Seven quantum particles joined as a network of 14 bonds: bounds from springs

Seven distinguishable particles of mass 1 move in the three-dimensional continuum at zero total momentum. They are bonded along 14, 15, 16, 17, 24, 25, 27, 35, 36, 37, 47, 56, 57, 67, and H = Σpᵢ²/2mᵢ + Σ_bonds v(r), with ħ = 1. Bound the ground-state energy E for v = √r and v = r⁴.

Bounds are rounded outwards (lower ones down, upper ones up), and the constants in their formulas in the safe direction. Percentages come from the printed numbers.

If the kinetic energy is at least Σap², with each p conjugate to its bond, then E is at least the sum of the lowest levels e(a) of ap² + v. The naive split divides each particle's 1/2m equally among its bonds. Any springs kr²/2 on the bonds give a split that wastes nothing: if their ground state has ⟨r²⟩ = (3/2)D on a bond, then a = kD²/2 and p = Σₗ⟨rₗ·r⟩pₗ/⟨r²⟩ (optimized Hall–Post). In the tables D, a and e are rounded down in turn, and sums count each bond of a row. For k = 1 the normal modes' z = ω² solve (z − 4)(z − 7)(z⁴ − 17z³ + 103z² − 261z + 232) = 0, and are 2.11, 3.30, 4, 5.32, 6.28, 7, so Σω = ΣD ≈ 12.7.
bonds | naive a | D | a
14 | 1/8 + 1/6 = 7/24 | 0.98245 | 0.48260
15 | 1/8 + 1/10 = 9/40 | 0.87917 | 0.38646
16 | 1/8 + 1/8 = 1/4 | 0.91706 | 0.42049
17 | 1/8 + 1/12 = 5/24 | 0.83987 | 0.35269
24 | 1/6 + 1/6 = 1/3 | 1.01907 | 0.51925
25 | 1/6 + 1/10 = 4/15 | 0.95574 | 0.45671
27 | 1/6 + 1/12 = 1/4 | 0.91129 | 0.41522
35 | 1/6 + 1/10 = 4/15 | 0.93038 | 0.43280
36 | 1/6 + 1/8 = 7/24 | 0.95796 | 0.45884
37 | 1/6 + 1/12 = 1/4 | 0.91443 | 0.41809
47 | 1/6 + 1/12 = 1/4 | 0.91443 | 0.41809
56 | 1/10 + 1/8 = 9/40 | 0.86498 | 0.37409
57 | 1/10 + 1/12 = 11/60 | 0.79294 | 0.31437
67 | 1/8 + 1/12 = 5/24 | 0.84502 | 0.35702

For v = √r, scaling gives e(a) ≥ 1.83339 a^(1/5). The best springs obey k ∝ 1/D^(3/4), solved by iteration (0.07 s) and rounded.
bond | naive e | e at k = 1 | tuned k | D | a | e
14 | 1.432 | 1.58479 | 0.82 | 1.06586 | 0.46578 | 1.57358
15 | 1.360 | 1.51591 | 0.92 | 0.92139 | 0.39052 | 1.51909
16 | 1.389 | 1.54172 | 0.89 | 0.96531 | 0.41466 | 1.53742
17 | 1.339 | 1.48844 | 0.95 | 0.87802 | 0.36618 | 1.49966
24 | 1.471 | 1.60816 | 0.79 | 1.12251 | 0.49771 | 1.59459
25 | 1.407 | 1.56741 | 0.85 | 1.02573 | 0.44715 | 1.56079
27 | 1.389 | 1.53783 | 0.88 | 0.97623 | 0.41933 | 1.54087
35 | 1.407 | 1.55064 | 0.87 | 0.98958 | 0.42598 | 1.54572
36 | 1.432 | 1.56887 | 0.85 | 1.02333 | 0.44506 | 1.55933
37 | 1.389 | 1.53995 | 0.88 | 0.97024 | 0.41420 | 1.53708
47 | 1.389 | 1.53995 | 0.87 | 0.98492 | 0.42197 | 1.54280
56 | 1.360 | 1.50608 | 0.93 | 0.90444 | 0.38037 | 1.51111
57 | 1.305 | 1.45459 | 1 | 0.82179 | 0.33766 | 1.47553
67 | 1.339 | 1.49208 | 0.95 | 0.88050 | 0.36825 | 1.50135
Summing over bonds gives E ≥ 19.408 (naive), 21.49642 (k = 1) and 21.49892 (tuned k). Parabolas α + 0.257 kr²/2 that touch v lie above it, so envelope theory gives Σα + (3/2)Σω ≤ 13.642 + 17.961 × √0.257, and E ≤ 22.748. A Gaussian with variances sD has ⟨H⟩ ≤ 4.4901/s + 17.109 s^(1/4), so E ≤ 21.595 at s = 1.04. Write it as exp(−ρ²/4s). Any function of this hyperradius ρ sees at most −0.99780∇² + 8.3941 √ρ in 18 dimensions, the operator that reproduces those terms, so E ≤ 21.576.
Thus 21.49892 ≤ E ≤ 21.576. Relative to the best upper bound, the three splits fall short by 10%, 0.37% and 0.36%, and the envelope misses by 5.4%. Tuning the springs closes 3% of the gap left at k = 1.

For v = r⁴, scaling gives e(a) ≥ 3.79967 a^(2/3). The best springs obey k ∝ D, solved by iteration (0.06 s) and rounded.
bond | naive e | e at k = 1 | tuned k | D | a | e
14 | 1.671 | 2.33778 | 0.97 | 1.01074 | 0.49547 | 2.37916
15 | 1.405 | 2.01596 | 0.89 | 0.92704 | 0.38243 | 2.00192
16 | 1.507 | 2.13263 | 0.93 | 0.96073 | 0.42919 | 2.16194
17 | 1.335 | 1.89674 | 0.86 | 0.88901 | 0.33984 | 1.85038
24 | 1.826 | 2.45469 | 1 | 1.03509 | 0.53570 | 2.50626
25 | 1.574 | 2.25340 | 0.96 | 0.98757 | 0.46814 | 2.29084
27 | 1.507 | 2.11477 | 0.92 | 0.94595 | 0.41161 | 2.10250
35 | 1.574 | 2.17405 | 0.94 | 0.96784 | 0.44025 | 2.19893
36 | 1.671 | 2.26040 | 0.96 | 0.99168 | 0.47204 | 2.30355
37 | 1.507 | 2.12451 | 0.92 | 0.95519 | 0.41969 | 2.12992
47 | 1.507 | 2.12451 | 0.92 | 0.94817 | 0.41355 | 2.10910
56 | 1.405 | 1.97271 | 0.88 | 0.91276 | 0.36657 | 1.94618
57 | 1.226 | 1.75673 | 0.82 | 0.84510 | 0.29281 | 1.67546
67 | 1.335 | 1.91223 | 0.87 | 0.89465 | 0.34817 | 1.88050
Summing over bonds gives E ≥ 21.050 (naive), 29.53111 (k = 1) and 29.53664 (tuned k). Parabolas α + 3.38 kr²/2 that touch v lie below it, so envelope theory gives Σα + (3/2)Σω ≥ −8.431 + 18.306 × √3.38, and E ≥ 25.224. A Gaussian with variances sD has ⟨H⟩ ≤ 4.5767/s + 189.23 s², so E ≤ 29.909 at s = 0.23. Functions of its hyperradius see at most −1.0171∇² + 0.52564 ρ⁴ in 18 dimensions, so E ≤ 29.812.
Thus 29.53664 ≤ E ≤ 29.812. Relative to the best upper bound, the three splits fall short by 29%, 0.94% and 0.92%, and the envelope misses by 15%. Tuning the springs closes 2% of the gap left at k = 1.